The order of the low levels of LiHeH⁴⁺ (triangle with sides R and 3R/2 at 60°, R = 1.25 bohr)

Two electrons move in the continuum around fixed nuclei: He is a distance R from Li and H is 3R/2 from it, at an angle of 60°, where R = 1.25. In atomic units Ĥ = h₁ + h₂ + 1/r₁₂, with h = −∇²/2 − 2/r_He − 3/r_Li − 1/r_H. Energies omit the nuclear repulsion, 6/1.25 + 2/1.654 + 3/1.875 ≈ 7.609. The point group is Cs, with He at (0.73, 0, 0), Li at (−0.43, −0.46, 0) and H at (−0.16, 1.39, 0). Levels are numbered 1¹A′, 2¹A′, … in each sector. How much of their order can be proved?

Bounds are rounded outwards (lower ones down, upper ones up). Gaps come from the printed numbers.

The states of h below −1.44 are counted by the eigenvalues above 1 of its Birman–Schwinger kernel. Expanding that in 1518 Sturmians, with a bound on the rest, shows that eigenvalue number 14 is at most 0.956, so there are only 13: 9×a′ + 4×a″. Gaussian orbitals |i⟩ approximate those, and 6×a′ + 2×a″ more allow for correlation. Bounds on their residuals prove h ≥ Σ eᵢ|i⟩⟨i| − 1.44(1 − P), where P projects on all 21. These are the main ones used below, with their radius about the centre of charge, their mean inverse distance from each kind of centre (which shows where they sit) and their e:

orbital | √⟨r²⟩ | ⟨1/r_He⟩ | ⟨1/r_Li⟩ | ⟨1/r_H⟩ | e
1a′ | 0.801 | 0.93 | 2.85 | 0.55 | −6.729
2a′ | 1.01 | 2.06 | 1.11 | 0.63 | −4.637
3a′ | 1.39 | 0.79 | 0.78 | 1.08 | −3.254
1a″ | 1.40 | 0.77 | 0.88 | 0.54 | −2.939
4a′ | 1.9 | 0.61 | 0.82 | 0.49 | −2.509
5a′ | 1.8 | 0.65 | 0.77 | 0.75 | −2.213

Without repulsion a configuration has its bare energy, the sum of its e. A state with an electron outside P is only known to lie above −6.729 − 1.44 = −8.169, a ceiling on every bound from these orbitals. Bazley's projection restores part of the repulsion: by Cauchy–Schwarz, 1/r₁₂ is at least the operator that is (Q r₁₂ Q)⁻¹ on a set Q of configurations and 0 elsewhere, so that replacement lowers every level. Here Q holds all 441 products, and the true Ĥ in the same space gives upper bounds (9.2 s). Each gap is relative to the level's distance below the one-electron ion at −6.727.

level | leading configuration (uncertified) | its bare energy | lower | upper | gap
1¹A′ | (1a′)² 93% | −6.729 − 6.729 = −13.458 | −11.982 | −11.859 | 2.4%
1³A′ | 1a′ 2a′ over 99% | −6.729 − 4.637 = −11.366 | −10.598 | −10.581 | 0.44%
2¹A′ | 1a′ 2a′ 92% | −6.729 − 4.637 = −11.366 | −10.314 | −10.217 | 2.8%
2³A′ | 1a′ 3a′ 97% | −6.729 − 3.254 = −9.983 | −9.316 | −9.300 | 0.62%
3¹A′ | 1a′ 3a′ 94% | −6.729 − 3.254 = −9.983 | −9.262 | −9.232 | 1.2%
1³A″ | 1a′ 1a″ 97% | −6.729 − 2.939 = −9.668 | −8.943 | −8.923 | 0.91%
1¹A″ | 1a′ 1a″ 93% | −6.729 − 2.939 = −9.668 | −8.868 | −8.827 | 2.0%
3³A′ | 1a′ 4a′ 96% | −6.729 − 2.509 = −9.238 | −8.617 | −8.587 | 1.6%
4¹A′ | 1a′ 4a′ 90% | −6.729 − 2.509 = −9.238 | −8.558 | −8.498 | 3.4%
4³A′ | 1a′ 5a′ 52% | −6.729 − 2.213 = −8.942 | −8.347 | −8.311 | 2.3%

The same calculation puts every other level at −8.301 or above, so exactly 5·1 + 5·3 = 20 states lie lower, counting each level's spin and spatial degeneracy. The proved order is 1¹A′ < 1³A′ < 2¹A′ < 2³A′ < 3¹A′ < 1³A″ < 1¹A″ < 3³A′ < 4¹A′ < 4³A′.

Separate Temple–Lehmann bounds with correlated Gaussians narrow 1¹A′ to [−11.8685901, −11.8685322], 1³A′ to [−10.583191, −10.583071] and 1³A″ to [−8.927113, −8.926403].

Where one configuration makes up at least half of both a triplet and a singlet of the same symmetry, the best of these enclosures test Hund's rule. The means are those of the pure configuration in each spin:

configuration | levels | ⟨r₁₂⟩ | ⟨1/r₁₂⟩ | singlet − triplet | lower level
1a′ 2a′ | 1³A′, 2¹A′ | 1.41, 1.19 | 0.798, 1.17 | [0.269071, 0.366191] | triplet
1a′ 3a′ | 2³A′, 3¹A′ | 1.63, 1.53 | 0.716, 0.830 | [0.038, 0.084] | triplet
1a′ 1a″ | 1³A″, 1¹A″ | 1.50, 1.38 | 0.783, 0.935 | [0.058403, 0.100113] | triplet
1a′ 4a′ | 3³A′, 4¹A′ | 1.77, 1.71 | 0.673, 0.805 | [0.029, 0.119] | triplet